The bottom of a frustrated band on an infinite decorated chain of four sites per cell

The operator cᵢ† puts a particle on site i. H is the sum of h over all shifts of the site numbers by multiples of 4. Enclose the lowest one-particle energy E₀ for
  (a) h = (−2c₁†c₂ − 2c₁†c₃ + 2c₂†c₄ + c₂†c₇ − 2c₃†c₇ + 2c₃†c₈ + c₄†c₇ + h.c.) + c₃†c₃ − c₄†c₄
  (b) h = (−c₁†c₂ − c₁†c₃ + 2c₂†c₄ − c₂†c₇ + 2c₃†c₇ + 2c₃†c₈ − c₄†c₇ + h.c.) + 2c₁†c₁ + 2c₄†c₄
  (c) h = (2c₁†c₂ + 2c₁†c₃ − c₂†c₄ + 2c₂†c₇ + 2c₃†c₇ − c₃†c₈ − c₄†c₇ + h.c.) − c₁†c₁ + 2c₃†c₃ + 2c₄†c₄
  (d) h = (c₁†c₂ + c₁†c₃ + c₂†c₄ + c₂†c₇ + c₃†c₇ − c₃†c₈ + c₄†c₇ + h.c.) + 2c₂†c₂ − c₃†c₃ + 2c₄†c₄

Bounds are rounded outwards (lower ones down, upper ones up). Percentages come from the rounded numbers as printed.

(a) For amplitudes that gain a phase z = exp(ik) per cell, H becomes
  [0, −2, −2, 0]
  [−2, 0, z, 2]
  [−2, z⁻¹, 1 − 2z − 2z⁻¹, 2z + z⁻¹]
  [0, 2, 2z⁻¹ + z, −1]
Making every hopping negative can only lower E₀, as replacing ψ by |ψ| shows. The least ratio Hψ/ψ of any positive ψ is then a lower bound (Barta). With all hoppings negative and z = 1, (4, 4, 7, 5) goes to (−22, −25, −48, −34), so E₀ ≥ −48/7 ≥ −6.86.

With the true signs, and x = cos k in [−1, 1], the leading minors of H + 5.8 are
  5.8
  29.64
  −110.56x + 172.552 ≥ 61.992, least at x = 1
  −144.32x² − 485.888x + 633.6496 ≥ 3.4416, least at x = 1
The last is never negative and the others are positive, so by Sylvester's criterion E₀ ≥ −5.8. But det(H + 5.7) = −136.72x² − 454.812x + 575.1501 is −16.3819 at x = 1, so a level lies below −5.7.

Hence −5.8 ≤ E₀ ≤ −5.7, a gap of 1.8% of the upper bound's depth below the spectrum's mean (at 0). Numerically (uncertified) E₀ ≈ −5.7834, so the upper bound has 83% of the slack.

(b) Now H(z) is
  [2, −1, −1, 0]
  [−1, 0, −z, 2]
  [−1, −z⁻¹, 2z + 2z⁻¹, 2z − z⁻¹]
  [0, 2, 2z⁻¹ − z, 2]
With all hoppings negative and z = 1, (2, 3, 8, 4) goes to (−7, −18, −49, −22), so E₀ ≥ −49/8 ≥ −6.13.

With the true signs, the leading minors of H + 4.7 are
  6.7
  30.49
  119.96x + 131.903 ≥ 11.943, least at x = −1
  136.72x² + 692.532x + 567.7801 ≥ 11.9681, least at x = −1
So E₀ ≥ −4.7. But det(H + 4.6) = 129.28x² + 652.304x + 514.9696 is −8.0544 at x = −1, so a level lies below −4.6.

Hence −4.7 ≤ E₀ ≤ −4.6, a gap of 1.8% of the upper bound's depth below the spectrum's mean (at 1). Numerically E₀ ≈ −4.6416, so the lower bound has 58% of the slack.

(c) Now H(z) is
  [−1, 2, 2, 0]
  [2, 0, 2z, −1]
  [2, 2z⁻¹, 2 + 2z + 2z⁻¹, −z − z⁻¹]
  [0, −1, −z⁻¹ − z, 2]
With all hoppings negative and z = 1, (6, 6, 8, 3) goes to (−34, −31, −46, −16), so E₀ ≥ −23/4 = −5.75.

With the true signs, the leading minors of H + 5.3 are
  4.3
  18.79
  91.16x + 98.767 ≥ 7.607, least at x = −1
  −40.76x² + 632.268x + 693.6091 ≥ 20.5811, least at x = −1
So E₀ ≥ −5.3. But det(H + 5.2) = −37.76x² + 596.192x + 627.8656 is −6.0864 at x = −1, so a level lies below −5.2.

Hence −5.3 ≤ E₀ ≤ −5.2, a gap of 1.7% of the upper bound's depth below the spectrum's mean (at 3/4). Numerically E₀ ≈ −5.2237, so the lower bound has 76% of the slack.

(d) Now H(z) is
  [0, 1, 1, 0]
  [1, 2, z, 1]
  [1, z⁻¹, −1 + z + z⁻¹, −z + z⁻¹]
  [0, 1, −z⁻¹ + z, 2]
With all hoppings negative and z = 1, (2, 2, 7, 3) goes to (−9, −8, −31, −10), so E₀ ≥ −9/2 = −4.5.

With the true signs, the leading minors of H + 3.6 are
  3.6
  19.16
  40.32x + 40.616 ≥ 0.296, least at x = −1
  62.24x² + 218.592x + 156.8496 ≥ 0.4976, least at x = −1
So E₀ ≥ −3.6. But det(H + 3.5) = 59x² + 204.75x + 134.6875 is −11.0625 at x = −1, so a level lies below −3.5.

Hence −3.6 ≤ E₀ ≤ −3.5, a gap of 2.4% of the upper bound's depth below the spectrum's mean (at 3/4). Numerically E₀ ≈ −3.5959, so the upper bound has 96% of the slack.